Two qubits, and two modes with longitudinal and transverse coupling

With Pauli matrices X, Y, Z and untruncated oscillators a and b, in units of a's quantum,
H = 1.5(Z₁ + Z₂) + a†a + b†b + (0.3Z₁ + 0.15Z₂)(a + a†) + 0.4(X₁ + X₂)(b + b†).
Bound the ground energy E from below, by sums of squares and by constraints on the ground state's moments.

Bounds are rounded outwards (lower ones down, upper ones up). Gaps and percentages come from the printed numbers.

H is real and commutes with Z₁Z₂(−1)^(b†b). A Ritz state with up to 8 quanta gives E ≤ −3.28317829, which is S ≈ 0.283 below the uncoupled level at −3.000. Dropping the squares A†A with A = 0.3Z₁ + 0.15Z₂ + a and A†A with A = 0.4(X₁ + X₂) + b leaves −0.4325 + 1.5(Z₁ + Z₂) − 0.32X₁X₂ − 0.09Z₁Z₂, so E ≥ −3.5396, a gap of 0.91 S.

Any other squares A†A may be dropped too, if what remains acts on the qubits alone. Letting A combine a, a†, b, b† and qubit operators of the same symmetry gives −3.2881, closing 98% of that gap. Further terms in A, the best pair first, with the runners-up in brackets:
iY₁Z₂b and iY₁Z₂b†: −3.2861, 99% closed (in their place, the pair with iY₁Z₂a would reach about −3.2861 and that with iY₁b −3.2862).
Z₁a and Z₁a†: −3.2844, 99.5% closed (in their place, the pair with Z₁Z₂a would reach about −3.2848 and that with X₁b −3.2849).
X₁b and X₁b†: −3.28332, 99.9% closed (in their place, the pair with iY₁b would reach about −3.28334 and that with iZ₁Y₂b −3.28351).

Pruned and rounded, such a certificate is H = R + Σ Qᵢⱼvᵢ†vⱼ, with Q positive semidefinite and given by its lower triangle:
v = (Z₁, Z₂, iY₁X₂, a),
Q = [0.091; 0.045, 0.024; 0, 0, 0.001; 0.3, 0.15, 0, 1].
v = (X₁, iY₁, X₂, iY₂, b, b†),
Q = [0.544; −0.522, 0.513; 0.28, −0.268, 0.544; −0.268, 0.265, −0.522, 0.513; 0.25, −0.154, 0.25, −0.154, 0.934; 0.15, −0.154, 0.15, −0.154, 0, 0.066].
Expanding reproduces H's terms with oscillators, here up to adjoints:
Z₁a: 0.3
Z₂a: 0.15
X₁b: 0.25 + 0.15 = 0.4
X₂b: 0.25 + 0.15 = 0.4
a†a: 1
b†b: 0.934 + 0.066 = 1
iY₁b: 0.154 − 0.154 = 0
iY₂b: 0.154 − 0.154 = 0
What remains is R = −2.296 + 0.456(Z₁ + Z₂) − 0.56X₁X₂ − 0.53Y₁Y₂ − 0.09Z₁Z₂, whose lowest eigenvalue gives E ≥ −3.299. This short version closes 94% of the first gap.

Allowing every A that is linear in the oscillators is the same as minimizing ⟨H⟩ over moments of degree 2 with all ⟨A†A⟩ ≥ 0, and gives −3.2831825. An eigenstate also has ⟨[H, O]⟩ = 0.
A ground state has ⟨O†[H, O]⟩ ≥ 0 as well, since O cannot lower its energy. The cases that limit the fourth moments are
O = a²: ⟨0.6Z₁a†²a + 0.3Z₂a†²a + 2a†²a²⟩ ≤ 0.
O = ab: ⟨0.4(X₁a†b†a + X₂a†b†a) + 0.3Z₁a†b†b + 0.15Z₂a†b†b + 2a†b†ab⟩ ≤ 0.
O = b²: ⟨0.8(X₁b†²b + X₂b†²b) + 2b†²b²⟩ ≤ 0.

In the table O runs over the products whose commutator fits the degree, and ⟨Oᵢ†[H, Oⱼ]⟩ is a positive matrix.
constraints | moments | lower bound | gap/S | time
degree 2: squares | 65 | −3.2831825 | 1.5e-5 | 20 ms
and [H, O] | 65 | −3.2831809 | 9.2e-6 | 20 ms
and O†[H, O] | 65 | −3.2831809 | 9.2e-6 | 30 ms
degree 4: squares alone | 291 | −3.2831825 | 1.5e-5 | 0.2 s
and O†[H, O] for O = a², ab, b² | 291 | −3.28317860 | 1.1e-6 | 0.2 s
and [H, O] | 291 | −3.28317844 | 5.3e-7 | 0.3 s
and O†[H, O] | 291 | −3.28317831* | 7.1e-8 | 0.5 s
*Proved, but the solver was too inaccurate to tell whether these constraints give more.
Squares of degree 4 alone gain nothing, as their quartic terms cannot cancel. The solver's residuals are bounded with the ground state's ‖aᵏψ‖ ≤ 0.45ᵏ and ‖bᵏψ‖ ≤ 0.8ᵏ, which follow from taking those powers for O. Maximizing ⟨H⟩ under the last row's constraints gives E ≤ −3.2831782 with no trial state.

With ⟨H⟩ held below the Ritz bound, the sixth row encloses these moments of the equal mixture of ground states:
moment | first row's optimum (uncertified) | proved
⟨Z₁⟩ | −0.980 | [−0.9800, −0.9799]
⟨Z₂⟩ | −0.978 | [−0.9782, −0.9781]
⟨Z₁a⟩ | −0.434 | [−0.4343, −0.4342]
⟨Z₂a⟩ | −0.433 | [−0.4326, −0.4325]
⟨X₁b⟩ | −0.109 | [−0.1090, −0.1089]
⟨X₂b⟩ | −0.114 | [−0.1140, −0.1139]
⟨a²⟩ | 0.195 | [0.1951, 0.1952]
⟨a†a⟩ | 0.194 | [0.1944, 0.1945]
⟨b†b⟩ | 0.028 | [0.0282, 0.0283]